Electrons at fillings 1/4, 4/11 and 5/7 of the n = 2 Landau level, with Rytova–Keldysh screening

Spin-polarized electrons on the infinite plane are confined to the n = 2 Landau level, with ν particles per flux quantum. Lengths are in magnetic lengths ℓ, and energies in e²/ℓ. The sheet is polarizable, with screening length 1.5. The pair potential is v(r) = ∫₀^∞ exp(−z) dz/√(r² + 2.25z²), with transform v̂(k) = 2π/(k(1 + 1.5k)). The level's form factor is F = 1 − x + (1/8)x², with x = k². We bound ε, the least interaction energy per particle less the uniform mean field, in this projected model.

Bounds are rounded outwards: lower ones and their terms down, and upper ones (the trial states' energies) up. Gaps and percentages come from the printed numbers.

The guiding centres Rⱼ have a structure factor s = ⟨|Σⱼ exp(ik·Rⱼ)|²⟩/N ≥ 0, averaged over angles and without the mean density's peak. Write x = k² and [f] = ∫s f exp(−x/2) dx. A particle has on average aₘ = 2ν − 2(−1)ᵐ + [Lₘ] ≥ 0 partners of relative angular momentum m, with Laguerre's Lₘ(x). The statistics make aₘ = 0 for even m. Pairs of holes can't be negative in number either, so aₘ ≥ 8 − 4/ν for odd m. With U = (1 − x + (1/8)x²)² v̂/(4π), ε = ε₀ + [U]/2, where ε₀ = −½∫U exp(−x/2) dx = −0.21323, rounded down. Since s ≥ 0, any W ≤ U has [W] ≤ [U]. A certificate is a W whose moment the constraints bound from below. Interval arithmetic proves each inequality for all x > 0.

Those are the pair constraints. For three-fermion operators O, ⟨O†O + OO†⟩ ≥ 0 gives matrix conditions on the same unknowns. T2 is for a pair with odd m and a hole with angular momentum j about it, up to some m + j. Its diagonal is aₘ/4 + [ψ] ≥ 1, where ψ = 2(i!/(i + l)!) xˡ Lᵢ⁽ˡ⁾(x)² exp(−x/2), i = min(m, j) and l = |m − j|. T1 is for three particles, up to some total angular momentum, and starts with 3a₁ + a₃ ≥ 16 − 16/(3ν).

ν = 1/4. Use T2 for m = 3 and j = 2, with ψ = (2/3)x(3 − 3x + (1/2)x²)² exp(−x/2). The optimum with pair constraints alone violates it, with a₃/4 + [ψ] = 0.859.
W = 0.01967L₀ + 0.00649L₂ + 0.009225L₃ + 0.01396L₄ + 0.00345L₅ + 0.01046ψ = 0.052795 − 0.113745x + 0.152425x²/2 − 0.099565x³/6 + 0.03121x⁴/24 − 0.00345x⁵/120 + 0.01046ψ ≤ U

x | 0.5 | 1.2 | 2 | 4.2 | 7.1 | 10 | 15
U | 0.09684 | 0.00007 | 0.02832 | 0.05929 | 0.00152 | 0.3372 | 3.783
W | 0.02015 | 0.00006 | 0.02242 | 0.05928 | 0.00151 | 0.3202 | 3.778

So [W] = 0.06535 − 0.10559ν + 0.00661a₃ + 0.00345a₅ + 0.01046(a₃/4 + [ψ] − 1), and ε ≥ −0.21323 + 0.01947 = −0.19376.

ν = 4/11. Use T2 for m = 1 and j = 1, with ψ = 2(1 − x)² exp(−x/2). The optimum with pair constraints alone violates it, with a₁/4 + [ψ] = 0.838.
W = 0.0085L₀ + 0.004975L₁ + 0.0043L₂ + 0.0089L₄ + 0.0022L₅ + 0.0199ψ = 0.028875 − 0.060175x + 0.0797x²/2 − 0.0576x³/6 + 0.0199x⁴/24 − 0.0022x⁵/120 + 0.0199ψ ≤ U

x | 0.5 | 1.2 | 2 | 4 | 5.7 | 10 | 14.3
U | 0.09684 | 0.00007 | 0.02832 | 0.06250 | 0.01865 | 0.3372 | 2.979
W | 0.01535 | 0.00001 | 0.01845 | 0.05335 | 0.01857 | 0.2922 | 2.960

So [W] = 0.04895 − 0.05775ν + 0.0022a₅ + 0.0199(a₁/4 + [ψ] − 1), and ε ≥ −0.21323 + 0.01397 = −0.19926.

ν = 5/7. Use T2 for m = 3 and j = 2, with ψ = (2/3)x(3 − 3x + (1/2)x²)² exp(−x/2). The optimum with pair constraints alone violates it, with a₃/4 + [ψ] = 0.919.
W = 0.01959L₀ + 0.00638L₂ + 0.0092625L₃ + 0.01394L₄ + 0.0034L₅ + 0.01065ψ = 0.0525725 − 0.1133075x + 0.1518075x²/2 − 0.0990225x³/6 + 0.03094x⁴/24 − 0.0034x⁵/120 + 0.01065ψ ≤ U

x | 0.5 | 1.2 | 2 | 4.1 | 7.1 | 10 | 15
U | 0.09684 | 0.00007 | 0.02832 | 0.06101 | 0.00152 | 0.3372 | 3.783
W | 0.02021 | 0.00006 | 0.02249 | 0.06096 | 0.00135 | 0.3175 | 3.772

So [W] ≥ 0.01404 + 0.0066(a₃ − 12/5) + 0.0034(a₅ − 12/5) + 0.01065(a₃/4 + [ψ] − 1), and ε ≥ −0.21323 + 0.00702 = −0.20621.

Upper bounds come from Hartree–Fock states. Uniform occupation gives νε₀, and each density wave adds its direct energy less its exchange.

State | ν = 1/4 | ν = 4/11 | ν = 5/7
uniform occupation | −0.0533 | −0.0775 | −0.1523
stripes | −0.1683 (period 6.3) | −0.1797 (period 6.2) | −0.1969 (period 6.2)
triangular Wigner crystal | −0.1745 | −0.1750 | −0.1974 (of holes)
triangular crystal of 2-particle bubbles | −0.1795 | −0.1843 | −0.2009 (of holes)
triangular crystal of 3-particle bubbles | −0.1617 | −0.1836 | −0.1967 (of holes)
triangular crystal of 4-particle bubbles | −0.1340 | −0.1735 | −0.1882 (of holes)

Optimized lower bounds follow, first from the pair constraints up to a given m, and last with one group of them left out.

Constraints | ν = 1/4 | ν = 4/11 | ν = 5/7 | Time
s ≥ 0 alone | −0.2133 | −0.2133 | −0.2133 | –
m ≤ 1 | −0.2133 | −0.2133 | −0.2133 | 0.1 s
m ≤ 3 | −0.2133 | −0.2133 | −0.2133 | 0.1 s
m ≤ 5 | −0.1959 | −0.2009 | −0.2070 | 0.08 s
m ≤ 7 | −0.1934 | −0.2004 | −0.2063 | 0.1 s
m ≤ 11 | −0.1933 | −0.2001 | −0.2062 | 0.09 s
m ≤ 15 | −0.1933 | −0.2001 | −0.2062 | 0.1 s
m ≤ 19 | −0.1932 | −0.2001 | −0.2062 | 0.1 s
pairs and T1 to 15 | −0.1932 | −0.1998 | −0.2062 | 0.3 s
pairs and T2 to 4 | −0.1932 | −0.1983 | −0.2062 | 0.2 s
pairs and T2 to 10 | −0.1924 | −0.1970 | −0.2057 | 0.6 s
pairs and T1 to 15 and T2 to 16 | −0.1920 | −0.1960 | −0.2055 | 1.6 s
m ≤ 19 without the statistics' zeros | −0.1933 | −0.2003 | −0.2062 | –
m ≤ 19 without aₘ ≥ 0 | −0.2001 | −0.2021 | −0.2062 | –
m ≤ 19 without hole pairs | – | – | −0.2082 | –

With gaps relative to the best trial state's gain over uniform occupation:
At ν = 1/4, −0.1920 ≤ ε ≤ −0.1795 (9.9%); T1 and T2 close 8.8% of the gap that pairs leave.
At ν = 4/11, −0.1960 ≤ ε ≤ −0.1843 (11%); T1 and T2 close 26% of the gap that pairs leave.
At ν = 5/7, −0.2055 ≤ ε ≤ −0.2009 (9.5%); T1 and T2 close 13% of the gap that pairs leave.

The first amplitudes at the relaxations' optima are uncertified, and 0 means under 0.0005.

m | 1 | 3 | 5 | 7
pseudopotential Vₘ | 0.298 | 0.258 | 0.220 | 0.186
ν = 1/4: aₘ with pair constraints | 0.57 | 0 | 0 | 0
with T1 and T2 | 0.62 | 0 | 0 | 1.10
in the best trial state | 1.00 | 0.05 | 0.28 | 0.75
ν = 4/11: aₘ with pair constraints | 1.49 | 0 | 0 | 2.45
with T1 and T2 | 1.32 | 0.34 | 0.47 | 2.32
in the best trial state | 1.07 | 0.58 | 1.37 | 1.85
ν = 5/7: aₘ with pair constraints | 2.78 | 2.40 | 2.40 | 2.41
with T1 and T2 | 2.77 | 2.40 | 2.40 | 3.15
in the best trial state | 2.80 | 2.46 | 2.64 | 2.87